A one-dimensional cluster A₂BC with contact forces

The real line holds two bosons A of mass 1, one particle B of mass 1 and one particle C of mass 9. H = Σpᵢ²/2mᵢ + Σgᵢⱼδ(xᵢ − xⱼ) over six pairs (ħ = 1), where g(AA) = 1, g(AB) = −3, g(AC) = 0 and g(BC) = −1. Is A₂BC stable, and where is the bottom E of its spectrum?

Decimal bounds, including those on the margin of stability, are rounded outwards (lower ones down, upper ones up). Percentages come from the printed bounds.

A pair of reduced mass μ has the cusp exp(−κ|x|), with κ = −μg: κ(AA) = −1 × 1/2 = −1/2, κ(AB) = 3 × 1/2 = 3/2, κ(AC) = 0 × 9/10 = 0 and κ(BC) = 1 × 9/10 = 9/10. So AB is bound at −½ × 3/2 × 3 = −9/4 and BC is bound at −½ × 9/10 × 1 = −9/20.

Hall–Post: the internal kinetic energy is the sum of the pairs' relative ones with weights (mᵢ + mⱼ)/12, and each weight divides that pair's energy. Dropping the AA repulsion leaves E ≥ −2 × (9/4)/(1/6) − (9/20)/(5/6) = −1377/50 = −27.5400.

Barta: E is at least the least Hψ/ψ of any positive ψ. The product ψ of the six cusps cancels every δ, and decays in each gap at the rate a = Σκ of the pairs spanning it. With vᵢ = −∂ᵢ ln ψ/mᵢ, the six orderings up to reflection have
ordering | a | v | Hψ/ψ = −Σ½mv² | probability
AABC | 1, 3, 9/10 | −1, −2, 21/10, 1/10 | −1/2 − 2 − 441/200 − 9/200 = −19/4 | 1/5
AACB | 1, 3, 39/10 | −1, −2, −1/10, 39/10 | −1/2 − 2 − 9/200 − 1521/200 = −203/20 | 3/65
ABAC | 1, 19/10, 9/10 | −1, −9/10, 1, 1/10 | −1/2 − 81/200 − 1/2 − 9/200 = −29/20 | 6/19
ABCA | 1, 19/10, 1 | −1, −9/10, 1/10, 1 | −1/2 − 81/200 − 9/200 − 1/2 = −29/20 | 27/95
ACAB | 1, 19/10, 39/10 | −1, −1/10, −2, 39/10 | −1/2 − 9/200 − 2 − 1521/200 = −203/20 | 18/247
BAAC | 39/10, 19/10, 9/10 | −39/10, 2, 1, 1/10 | −1521/200 − 2 − 1/2 − 9/200 = −203/20 | 20/247
The least value, in AACB, ACAB and BAAC, proves E ≥ −203/20 = −10.1500. The probabilities go as 1/Πa, and averaging gives E ≤ −77/20 = −3.8500.

The v need not be a gradient. Squaring ∂ᵢ + mᵢvᵢ proves E ≥ −max Σ½mv² whenever the separation speeds of two neighbours, before and after their exchange, add up to at least −2g: −2 for AA, 6 for AB, 0 for AC and 2 for BC. The optimum rounds to this, with v reversed and negated in mirror images.
ordering | v | Σ½mv²
AABC | −1.42, −2.42, 1.2, 0.3 | 5.0614
AACB | −0.42, −1.42, −0.1, 2.8 | 5.0614
ABAC | −2.58, −0.84, 1.54, 0.21 | 5.06525
ABCA | −2.59, −0.79, 0.21, 1.54 | 5.05035
ACAB | −0.55, −0.09, −1.41, 2.79 | 5.0738
BAAC | −2.73, 1.53, 0.53, 0.07 | 5.0594
In ABCA, for instance, AB has 1.8 + 4.2 = 6 with BACA, BC has 1 + 1 = 2 with ACBA and CA has 1.33 − 1.33 = 0 with ABAC. Hence E ≥ −5.0738.

For an upper bound, let the rate in a gap depend freely on the two groups that it separates: a = 1.6 for A–ABC, 3.3 for B–A₂C, 1.5 for C–A₂B, 3.3 for A₂–BC and 2.4 for AB–AC.
ordering | probability, rounded to sum to 1 | v | Σ½mv² | contacts Σga
AABC | 0.1848 | −1.6, −1.7, 1.8, 1/6 | 4.470 | 1.6 − 9.9 − 1.5 = −9.8
AACB | 0.0840 | −1.6, −1.7, 0, 3.3 | 8.170 | 1.6 − 3.3 = −1.7
ABAC | 0.2542 | −1.6, −0.8, 0.9, 1/6 | 2.130 | −4.8 − 7.2 = −12
ABCA | 0.2383 | −1.6, −0.8, 4/45, 1.6 | 2.916 | −4.8 − 2.4 = −7.2
ACAB | 0.1155 | −1.6, −4/45, −0.9, 3.3 | 7.166 | −9.9
BAAC | 0.1232 | −3.3, 0.9, 0.9, 1/6 | 6.380 | −9.9 + 2.4 = −7.5
The unrounded entries give E ≤ −4.4247, and sums of 3, 8 and 24 such functions, with identical particles told apart and then symmetrized, give −4.5209, −4.5768 and −4.6086 (0.86 s).

Against E ≤ −4.6086, relative gaps are 498% for Hall–Post, 120% for Barta and 9.8% for the unrounded v, whose bound is −5.0618 (20 ms). Dropping the AA repulsion lowers that to −5.698. Uncertified, the optimum's multipliers (and the trial state) give probability 0.202 (0.234) to ABCA, 0.166 (0.217) to ABAC and 0.147 (0.172) to AABC, the trial state's three likeliest orderings, while ⟨δ⟩ is 0.46 (0.68) for AA, 1.52 (1.44) for AB, 0.67 (0.84) for AC and 1.47 (1.23) for BC.

The same bound on the fragments gives thresholds of at least −4.2122 for C + A₂B, at least −2.9474 for A + ABC, −9/4 for AB + AC, −9/20 for A₂ + BC and 0 for B + A₂C. So A₂BC is stable, by at least 0.3964, or about 8.6% of |E|.